Lowest energy at 5 flux quanta per cell in a square lattice with plane group p4gm

A spinless charge in the infinite plane has H = (−i∇ − A)² + V, with

V = −0.2 C₁ − 0.3 C₂
C₁ = cos 2x + cos 2y
C₂ = sin 2x sin y − sin x sin 2y

Lengths are in units of a/2π and energies of (2πħ/a)²/2m, for a square of side a. Reciprocal vectors G = (h, j) have integer entries, and |G|² = h² + j². The field B = curl A is uniform, and B times the cell's area is 2π × 5. Bound the bottom E₀ of the spectrum.

Bounds are rounded outwards (lower ones down, upper ones up) unless marked ≈, and the factors exp(−X/2) and √(1 − exp(−X)) below are rounded up. Percentages come from the printed numbers.

The cell's area is 4π², so B ≈ 0.795775, and without V the Landau levels are (2n + 1)B. Term by term V ≥ −(0.2×2 + 0.3×2) = −1, and subdividing the cell proves V ≥ v = −0.462. Hence E₀ ≥ B + v ≥ 0.333. By the diamagnetic inequality, E₀ is also at least its value with no field, which plane waves put above −0.019. To mix the two, let K = (−i∇ − A)² ≥ B and write H = 0.9K + (0.1K + V). The bracket is at least the bottom of −0.1∇² + V, which plane waves put above −0.136. So E₀ ≥ 0.9B − 0.136 ≥ 0.580, better than either.

Let P project on the lowest Landau level. It turns a wave exp(iG·r) into exp(−X/2) times a unitary, with X = |G|²/2B. These are the waves of V and V²:

wave | G² | sum of coefficients' sizes ≤ | X | exp(−X/2) ≤
C₁ | 4 | 2 | 2.513 | 0.285
C₂ | 5 | 2 | 3.142 | 0.208
C₃ = cos x cos y | 2 | 1 | 1.257 | 0.534
C₄ = cos 2x cos 2y | 8 | 1 | 5.0265 | 0.082
C₅ = cos 3x cos y + cos x cos 3y | 10 | 2 | 6.28 | 0.044
C₆ = sin 3x sin 2y − sin 2x sin 3y | 13 | 2 | 8.17 | 0.017
C₇ = cos 4x + cos 4y | 16 | 2 | 10.1 | 0.007
C₈ = sin 4x sin y − sin x sin 4y | 17 | 2 | 10.7 | 0.005
C₉ = cos 3x cos 3y | 18 | 1 | 11.3 | 0.004
C₁₀ = cos 4x cos 2y + cos 2x cos 4y | 20 | 2 | 12.6 | 0.002

So ‖PVP‖ ≤ 0.4×0.285 + 0.6×0.208 = 0.2388. Each wave leaks out of the level with amplitude √(1 − exp(−X)), so the squared coupling to higher levels is at most (0.4×0.959 + 0.6×0.979)² ≤ 0.943. It's also at most ‖PV²P‖, and
V² = 0.085 − 0.0225 C₁ − 0.06 C₂ − 0.045 C₃ + 0.08 C₄ + 0.045 C₅ − 0.06 C₆ − 0.0025 C₇ + 0.06 C₈ − 0.045 C₉ + 0.0225 C₁₀
makes that at most 0.085 + 0.045×0.285 + 0.12×0.208 + 0.045×0.534 + 0.08×0.082 + 0.09×0.044 + 0.12×0.017 + 0.005×0.007 + 0.12×0.005 + 0.045×0.004 + 0.045×0.002 ≤ 0.161. The two blocks of H are at least B − 0.2388 ≥ 0.5569 and 3B + v ≥ 1.9253. The 2×2 matrix with that diagonal and squared coupling 0.161 gives E₀ ≥ 0.447, which is no improvement. From above, the level's Gaussian state damps each wave by exp(−X). Centred at (0, 0)π, where C₁ ≈ 2.00 and C₂ ≈ 0, it gives E₀ ≤ 0.764.

The unitaries for (1, 0) and (0, 1) commute up to exp(±2πi × 1/5), so they reduce to 5×5 clock and shift matrices, times phases exp(iθ₁) and exp(iθ₂). Now let P keep N levels. At each θ, Ritz's method gives an upper bound. Any E < (2N + 1)B + v is a lower one if no eigenvalue falls below it on subtracting [PV²P − (PVP)²]/[(2N + 1)B + v − E] (Schur). The best state's energy is stationary in θ, so a grid of half-spacing δ misses it by at most ½Σ|V(G)|(|h| + |j|)²δ² ≈ 3.50δ², an allowance that the lower bounds include.

N | (2N + 1)B + v | E₀ ≥ | E₀ ≤ | width/(B − E₀) | allowance for θ | time
1 | 1.93 | 0.639 | 0.680 | 33% | 0.00047 | 1.6 s
2 | 3.52 | 0.660 | 0.679 | 15% | 0.00047 | 2.0 s
4 | 6.70 | 0.6693 | 0.6752 | 4.7% | 0.00047 | 2.3 s
8 | 13.07 | 0.67063 | 0.67117 | 0.43% | 0.00047 | 5.1 s

So 0.67063 ≤ E₀ ≤ 0.67117, and the lattice lowers the energy by between 0.12460 and 0.12515. The lowest level's upper bound alone finds 93% of the proved 0.12460. At other fields:

flux quanta | B | E₀ | B − E₀
0 | 0 | [−0.019, −0.018] | [0.018, 0.019]
3 | 0.4775 | [0.410, 0.412] | [0.065, 0.068]
5 | 0.795775 | [0.67063, 0.67117] | [0.12460, 0.12515]
10 | 1.5915 | [1.400, 1.401] | [0.190, 0.192]